Stark shift of 4-cyanopyridine at 30 kV/cm

Treat 4-cyanopyridine (SMILES N#Cc1ccncc1) as a rigid rotor with principal axes a, b and c, ignoring nuclear spin. Its calculated dipole (B3LYP/def2-SVPD) is 2.07 D along the a axis. With no angular momentum about the field, a state is a function of the field's direction n = (x, y, z) in the frame (a, b, c). In GHz, with its rounded rotational constants, a coupling of 0.5034 per D·kV/cm and L = −i n×∇ on the unit sphere,

H = 5.98 L_x² + 1.53 L_y² + 1.22 L_z² − 31.3x.

Bound its lowest eigenvalue E, and how well 30 kV/cm orients the dipole. All claims are about this model, not about experiment.

Bounds, including derived ones and any figure marked "at least", are rounded outwards (lower ones down, upper ones up). Gaps and percentages come from the printed bounds.

The field term alone gives E ≥ −31.3. To use the kinetic energy, take Barta's bound E ≥ min Hψ/ψ with ψ = exp(k·n). The linear part of this local energy is (2.75k_x − 31.3)x, when k_y = k_z = 0, and the rest is −5.98(n×k)_x² − 1.53(n×k)_y² − 1.22(n×k)_z². Cancelling the linear part, with k ≈ (11.4, 0, 0), proves E ≥ −199, worse than before. The better choice k = (3, 0, 0) has

Hψ/ψ ≈ −23.05x − 10.98y² − 13.77z².

Add 13.771(x² + y² + z² − 1), which is zero, and complete the squares:

13.77(x − 0.8369)² + 2.791y² + 0.001z² − 23.4163.

Done in exact fractions, this gives E ≥ −23.417.

From above, k = (3.4, 0, 0) has |⟨n⟩| = coth 2|k| − 1/(2|k|) = 0.8529437, with |k| = 3.400000, and energy (0.8529437/3.400000)(1.375·3.4² − 31.3·3.4). Hence E ≤ −22.709.

For a convergent ladder, keep the spherical harmonics up to J, and within the rest replace the field term by its minimum, −31.3. That lowers H and leaves only shell J + 1 coupled; higher shells lie above 1.22(J + 2)(J + 3) − 31.3. At J = 0 the coupled levels solve E = −31.3²/[3(−28.55 − E)], the rest of shell 1 lies at −24.10 and −23.79, and the bound is the least of all these.

J | lower | Ritz (upper) | gap/|E| | time
0 | −38 | 0 | 167% | 5 ms
1 | −34 | −16 | 79% | 7 ms
2 | −27.1 | −21.3 | 26% | 7 ms
3 | −23.20 | −22.51 | 3.0% | 7 ms
4 | −22.751 | −22.707 | 0.19% | 9 ms
5 | −22.7292 | −22.7272 | 0.0088% | 10 ms
6 | −22.728417 | −22.728360 | 0.00025% | 10 ms
7 | −22.728399 | −22.728397 | 8.8×10⁻⁶% | 10 ms

So the exponentials miss E by 3.0% from below and 0.085% from above, and the ladder passes them at J = 3 and J = 5. Second-order perturbation theory, −(31.3²/2.75)/3 = −118.8, is too low by at least 96. Harmonic libration about the field, with quanta 8.739 and 9.787, gives half their sum less 31.3, or −22.04, too high by at least 0.68.

E is concave in the field, and its slope against the relative field is −31.3⟨cos⟩, for the angle between dipole and field. At 29.7 and 30.3 kV/cm it is at least −22.46195 and −22.99509, against at most −22.72839 midway. So (−22.46195 + 22.72839)/0.01 ≤ 31.3⟨cos⟩ ≤ (−22.72839 + 22.99509)/0.01, and for 4-cyanopyridine ⟨cos⟩ lies in [0.85124, 0.85208]. The next eigenvalue of this H, 2.75 above E without a field, lies in [−9.302357, −9.302335] by the last row's matrices, which is 13.4260 to 13.4261 above it.

Gaps and ratios use the printed bounds unless stated. Intermediate decimals and uncertified values are each rounded from full precision. The comparisons with E use the table's best bounds, which are tighter than the worked exponentials'.